Anticommuting sets for the transverse-field Ising model on an infinite decorated chain of three sites per cell

Each site has a spin ½ with Pauli matrices X, Y, Z, and a string is a product of these. H is the sum of h over all shifts of the site numbers by multiples of 3. Enclose the ground-state energy per cell, e₀, for
  (a) h = −2Z₁Z₂ + 2Z₂Z₃ + Z₃Z₆ − X₁ − 5X₂ − X₃
  (b) h = 4Z₁Z₂ + 4Z₂Z₃ + 3Z₃Z₆ − 2X₁ − 4X₂ − 4X₃
  (c) h = 2Z₁Z₂ + 2Z₂Z₃ + 2Z₃Z₆ − 5X₁ − 2X₂ − 5X₃

Bounds are rounded outwards (lower ones down, upper ones up). Percentages come from the rounded numbers as printed.

(a) Giving each term its own lowest eigenvalue, e₀ ≥ −12. After averaging the state over shifts, a string and its shifts have the same mean. These terms anticommute:
  Z₁Z₂ with X₁, X₂
  Z₂Z₃ with X₂, X₃
  Z₃Z₆ with X₃, X₆
A sum Σ aP of mutually anticommuting strings squares to Σ a², so it is at least −√(Σ a²). Splitting the terms into such groups,
  −X₁ − 2Z₁Z₂ ≥ −√(1 + 4) = −√5
  −5X₂ + 2Z₂Z₃ ≥ −√(25 + 4) = −√29
  −X₃ + Z₃Z₆ ≥ −√(1 + 1) = −√2
and e₀ ≥ −√2 − √5 − √29 ≥ −9.0355.

Putting a = ⟨P⟩ gives Σ⟨P⟩² ≤ 1 on any such set. These inequalities can be added with weights, even where the sets overlap. The weighted sets
  1 × {Z₁Z₂, X₁}
  2 × {Z₁Z₂, X₂}
  3 × {Z₂Z₃, X₂}
  1 × {Z₃Z₆, X₃}
add up to 3⟨Z₁Z₂⟩² + 3⟨Z₂Z₃⟩² + ⟨Z₃Z₆⟩² + ⟨X₁⟩² + 5⟨X₂⟩² + ⟨X₃⟩² ≤ 7. By Cauchy–Schwarz, with each squared coupling divided by its coefficient in that sum,
  ⟨h⟩² ≤ 7·(4/3 + 4/3 + 1 + 1 + 25/5 + 1) = 224/3,
so e₀ ≥ −4√42/3 ≥ −8.6410.

For an upper bound, take these blocks side by side (unnormalized, with Z = 1 on ↑), repeated every six sites:
  2|↑↑⟩ + |↑↓⟩ + |↓↑⟩ + |↓↓⟩ on sites 1 and 2, with ⟨X₁⟩ = ⟨X₂⟩ = 6/7, ⟨Z₂⟩ = ⟨Z₁Z₂⟩ = 3/7
  |↑↑⟩ + |↑↓⟩ + |↓↑⟩ + 2|↓↓⟩ on sites 4 and 5, with ⟨X₄⟩ = ⟨X₅⟩ = 6/7, ⟨Z₅⟩ = −3/7, ⟨Z₄Z₅⟩ = 3/7
  |↑↑⟩ + 6|↑↓⟩ + |↓↓⟩ on sites 6 and 9, with ⟨X₆⟩ = ⟨X₉⟩ = 6/19, ⟨Z₆⟩ = 18/19, ⟨Z₉⟩ = −18/19, ⟨Z₆Z₉⟩ = −17/19
A term's mean is the product of its parts' means in the blocks. The terms of h and of its shift by 3 give e₀ ≤ [−2·(3/7) + 2·(3/7)·(−18/19) + (−18/19)·(18/19) − 6/7 − 5·(6/7) − 6/19 − 2·(3/7) + 2·(−3/7)·(18/19) − 17/19 − 6/7 − 5·(6/7) − 6/19]/2 ≤ −8.0239.

Hence −8.6410 ≤ e₀ ≤ −8.0239, a gap of 7.7% of the trial energy's depth below the spectrum's mean (at 0). A ring of 12 sites gives −8.110 (uncertified).

(b) Term by term, e₀ ≥ −21. Grouping the terms,
  −2X₁ + 4Z₁Z₂ ≥ −√(4 + 16) = −2√5
  −4X₂ + 4Z₂Z₃ ≥ −√(16 + 16) = −4√2
  −4X₃ + 3Z₃Z₆ ≥ −√(16 + 9) = −5
and e₀ ≥ −5 − 4√2 − 2√5 ≥ −15.1290.

The weighted sets
  5 × {Z₁Z₂, X₁}
  4 × {Z₁Z₂, X₂}
  6 × {Z₂Z₃, X₂}
  3 × {Z₂Z₃, X₃}
  7 × {Z₃Z₆, X₃}
add up to 9⟨Z₁Z₂⟩² + 9⟨Z₂Z₃⟩² + 7⟨Z₃Z₆⟩² + 5⟨X₁⟩² + 10⟨X₂⟩² + 10⟨X₃⟩² ≤ 25. By Cauchy–Schwarz,
  ⟨h⟩² ≤ 25·(16/9 + 16/9 + 9/7 + 4/5 + 16/10 + 16/10) = 13925/63,
so e₀ ≥ −14.8672.

For an upper bound, take these blocks side by side, repeated every six sites:
  |↑↑⟩ + |↑↓⟩ + 4|↓↑⟩ + |↓↓⟩ on sites 1 and 2, with ⟨X₁⟩ = ⟨X₂⟩ = 10/19, ⟨Z₂⟩ = 15/19, ⟨Z₁Z₂⟩ = −15/19
  |↑↑⟩ + 4|↑↓⟩ + |↓↑⟩ + |↓↓⟩ on sites 4 and 5, with ⟨X₄⟩ = ⟨X₅⟩ = 10/19, ⟨Z₅⟩ = ⟨Z₄Z₅⟩ = −15/19
  |↑↑⟩ + 5|↑↓⟩ + |↓↓⟩ on sites 6 and 9, with ⟨X₆⟩ = ⟨X₉⟩ = 10/27, ⟨Z₆⟩ = 25/27, ⟨Z₉⟩ = −25/27, ⟨Z₆Z₉⟩ = −23/27
The terms of h and of its shift by 3 give e₀ ≤ [4·(−15/19) + 4·(15/19)·(−25/27) + 3·(−25/27)·(25/27) − 2·(10/19) − 4·(10/19) − 4·(10/27) + 4·(−15/19) + 4·(−15/19)·(25/27) + 3·(−23/27) − 2·(10/19) − 4·(10/19) − 4·(10/27)]/2 ≤ −13.2850.

Hence −14.8672 ≤ e₀ ≤ −13.2850, a gap of 12% of the trial energy's depth below the spectrum's mean (at 0). A ring of 12 sites gives −13.482.

(c) Term by term, e₀ ≥ −18. Grouping the terms,
  −5X₁ + 2Z₁Z₂ ≥ −√(25 + 4) = −√29
  −2X₂ + 2Z₂Z₃ ≥ −√(4 + 4) = −2√2
  −5X₃ + 2Z₃Z₆ ≥ −√(25 + 4) = −√29
and e₀ ≥ −2√2 − 2√29 ≥ −13.5988.

The weighted sets
  7 × {Z₁Z₂, X₁}
  3 × {Z₂Z₃, X₂}
  2 × {Z₂Z₃, X₃}
  5 × {Z₃Z₆, X₃}
add up to 7⟨Z₁Z₂⟩² + 5⟨Z₂Z₃⟩² + 5⟨Z₃Z₆⟩² + 7⟨X₁⟩² + 3⟨X₂⟩² + 7⟨X₃⟩² ≤ 17. By Cauchy–Schwarz,
  ⟨h⟩² ≤ 17·(4/7 + 4/5 + 4/5 + 25/7 + 4/3 + 25/7) = 19006/105,
so e₀ ≥ −13.4540.

For an upper bound, take the state, repeated every three sites:
  3|↑↑↑⟩ + 4|↑↑↓⟩ + 5|↑↓↑⟩ + 4|↑↓↓⟩ + 4|↓↑↑⟩ + 5|↓↑↓⟩ + 4|↓↓↑⟩ + 3|↓↓↓⟩ on sites 1, 2 and 3, with ⟨X₁⟩ = ⟨X₃⟩ = 32/33, ⟨X₂⟩ = 31/33, ⟨Z₃⟩ = 0, ⟨Z₁Z₂⟩ = ⟨Z₂Z₃⟩ = −8/33
This gives ⟨h⟩ = 2·(−8/33) + 2·(−8/33) − 5·(32/33) − 2·(31/33) − 5·(32/33) = −138/11 ≤ −12.5454.

Hence −13.4540 ≤ e₀ ≤ −12.5454, a gap of 7.2% of the trial energy's depth below the spectrum's mean (at 0). A ring of 12 sites gives −12.806.